Sturmian bounds for H₇⁶⁺ as a piece of the triangular lattice

Nuclei 1–7, each of charge 1, are fixed in the xy plane at (0,0), (0,2), (1,1), (2,0), (3,1), (4,0) and (4,2), with x in units of 0.75 and y in units of 0.75√3. An electron in ℝ³, at distances r₁, …, r₇ from them, has H = −½Δ − 1/r₁ − … − 1/r₇ in atomic units. We enclose its ground energy E.

Bounds are rounded outwards (lower ones down, upper ones up), and the ratios Mv/v up for E's lower bound and down for its upper one. Gaps and percentages of −E come from the printed bounds.

The point group C₂v makes the sites within {1,6}, {2,7} and {3,5} equivalent. The table gives the distances Rᵢⱼ, the potential of the other charges Zⱼ, and ⟨H⟩ (rounded up) in each nucleus's own 1s orbital. Distances, overlaps and matrices are shown rounded, but used unrounded.
site | to 1 | to 2 | to 3 | to 4 | to 5 | to 6 | to 7 | Σ Zⱼ/Rᵢⱼ | 1s energy
1 | 0 | 2.60 | 1.5 | 1.5 | 2.60 | 3 | 3.97 | 2.69 | −3.00
2 | 2.60 | 0 | 1.5 | 3 | 2.60 | 3.97 | 3 | 2.36 | −2.74
3 | 1.5 | 1.5 | 0 | 1.5 | 1.5 | 2.60 | 2.60 | 3.44 | −3.58
4 | 1.5 | 3 | 1.5 | 0 | 1.5 | 1.5 | 3 | 3.33 | −3.49
Site 3 gives E ≤ −3.58, and merging all 7 units of charge gives E ≥ −24.5.

In the inner product of −½Δ + k²/2, k/rᵢ = Σₙ Pᵢₙ/n, where Pᵢₙ projects on the n² Sturmians of shell n about site i (hydrogen orbitals, all with exponent k). So H ≥ −k²/2 exactly when K = Σ ZᵢPᵢₙ/n is at most k (Birman–Schwinger). Past shell N, replacing 1/n by 1/(N+1) raises K and gives a lower bound on E, while replacing it by 0 gives an upper bound. As Σₙ Pᵢₙ = 1, either leaves a finite matrix.

For N = 1, K ≤ 3.5 + ½Σ ZᵢPᵢ₁, and that sum's nonzero eigenvalues are those of Mᵢⱼ = S(Rᵢⱼ)Zⱼ, with the overlap S(R) = (1+kR)e^(−kR). For a positive v, the top one lies between the least and greatest (Mv)ᵢ/vᵢ (Collatz–Wielandt). At k = 4.1, S(1.5) = 0.015 and the rest are under 0.0005. Here are M, with its columns summed over equivalent sites, and a v:
M | 1,6 | 2,7 | 3,5 | 4 | v | Mv/v
1 | 1.000 | <0.001 | 0.016 | 0.015 | 1 | 1.032
2 | <0.001 | 1.000 | 0.016 | <0.001 | 1 | 1.016
3 | 0.016 | 0.016 | 1.015 | 0.015 | 1 | 1.062
4 | 0.031 | <0.001 | 0.031 | 1 | 1 | 1.062
So K ≤ 3.5 + 1.062/2 ≤ 4.1, and E ≥ −8.405.
For the upper bound, K ≥ Σ ZᵢPᵢ₁. At k = 1.8, S(1.5) = 0.249, S(2.60) = 0.053, S(3) = 0.029 and S(3.97) = 0.0064. Here are M, with its columns summed over equivalent sites, and a v:
M | 1,6 | 2,7 | 3,5 | 4 | v | Mv/v
1 | 1.029 | 0.059 | 0.302 | 0.249 | 5 | 1.834
2 | 0.059 | 1.029 | 0.302 | 0.029 | 3 | 1.898
3 | 0.302 | 0.302 | 1.249 | 0.249 | 7 | 1.841
4 | 0.497 | 0.058 | 0.497 | 1 | 7 | 1.877
So K reaches 1.834 ≥ 1.8, and E ≤ −1.62.

More shells, with k tuned, give these bounds in interval arithmetic. Only functions invariant under C₂v are needed, as the ground state is positive.
N | functions | tail 7/(N+1) | lower | upper | gap/(−E) | time
1 | 4 | 7/2 | −8.11 | −1.66 | 157% | 20 ms
2 | 15 | 7/3 | −5.03 | −2.57 | 60% | 20 ms
3 | 37 | 7/4 | −4.34 | −3.30 | 25% | 20 ms
4 | 73 | 7/5 | −4.18 | −3.77 | 10% | 20 ms
6 | 202 | 1 | −4.119 | −4.063 | 1.4% | 50 ms
8 | 430 | 7/9 | −4.110 | −4.090 | 0.49% | 0.1 s
12 | 1295 | 7/13 | −4.1047 | −4.0989 | 0.14% | 2.7 s
14 | 1988 | 7/15 | −4.1040 | −4.1002 | 0.093% | 4.9 s
From N = 8 to 14 the gap falls like N^−3.0. The upper bound passes site 3's −3.58 by N = 4. An uncertified Ritz calculation in 337 Gaussians gives −4.1026.

A cut only misprices the weight beyond it. Here, uncertified, are the N = 14 trial state's weights ⟨Pᵢₙ⟩ in percent, the Gaussians' ⟨1/rᵢ⟩ = −∂E/∂Zᵢ, and the same derivative of the N = 2 lower bound.
site | n=1 | 2 | 3 | 4 | 5 | 6 | n>6 | ⟨1/rᵢ⟩ | at N=2
1 | 5.0 | 16.7 | 31.9 | 28.4 | 11.6 | 3.3 | 3.1 | 0.602 | 1.06
2 | 1.1 | 5.8 | 18.5 | 30.8 | 25.8 | 11.2 | 6.8 | 0.450 | 0.892
3 | 26.9 | 34.7 | 26.3 | 9.3 | 1.4 | 0.4 | 1.0 | 0.978 | 1.37
4 | 25.0 | 36.3 | 27.7 | 8.4 | 1.1 | 0.5 | 1.0 | 0.964 | 1.47
So ⟨−½Δ⟩ ≈ −4.103 + 2×0.602 + 2×0.450 + 2×0.978 + 0.964 ≈ 0.92. Cutting only some sites from 8 shells to 2 drops the lower bound from −4.110 to −4.511 for {2,7} (9.8% of −E), −4.324 for {1,6} (5.2%), −4.166 for {3,5} (1.4%) and −4.135 for {4} (0.61%).

Changing the charge of {1,6}, at N = 8:
charge | E
0.25 | [−3.260, −3.246]
0.5 | [−3.532, −3.517]
0.75 | [−3.815, −3.798]
1 | [−4.110, −4.090]
1.25 | [−4.420, −4.396]
1.5 | [−4.753, −4.718]
E is concave in it, with slope −2⟨1/r₁⟩. So the chords from 1 to 0.5 and 1.25 prove 0.55 ≤ ⟨1/r₁⟩ ≤ 0.660.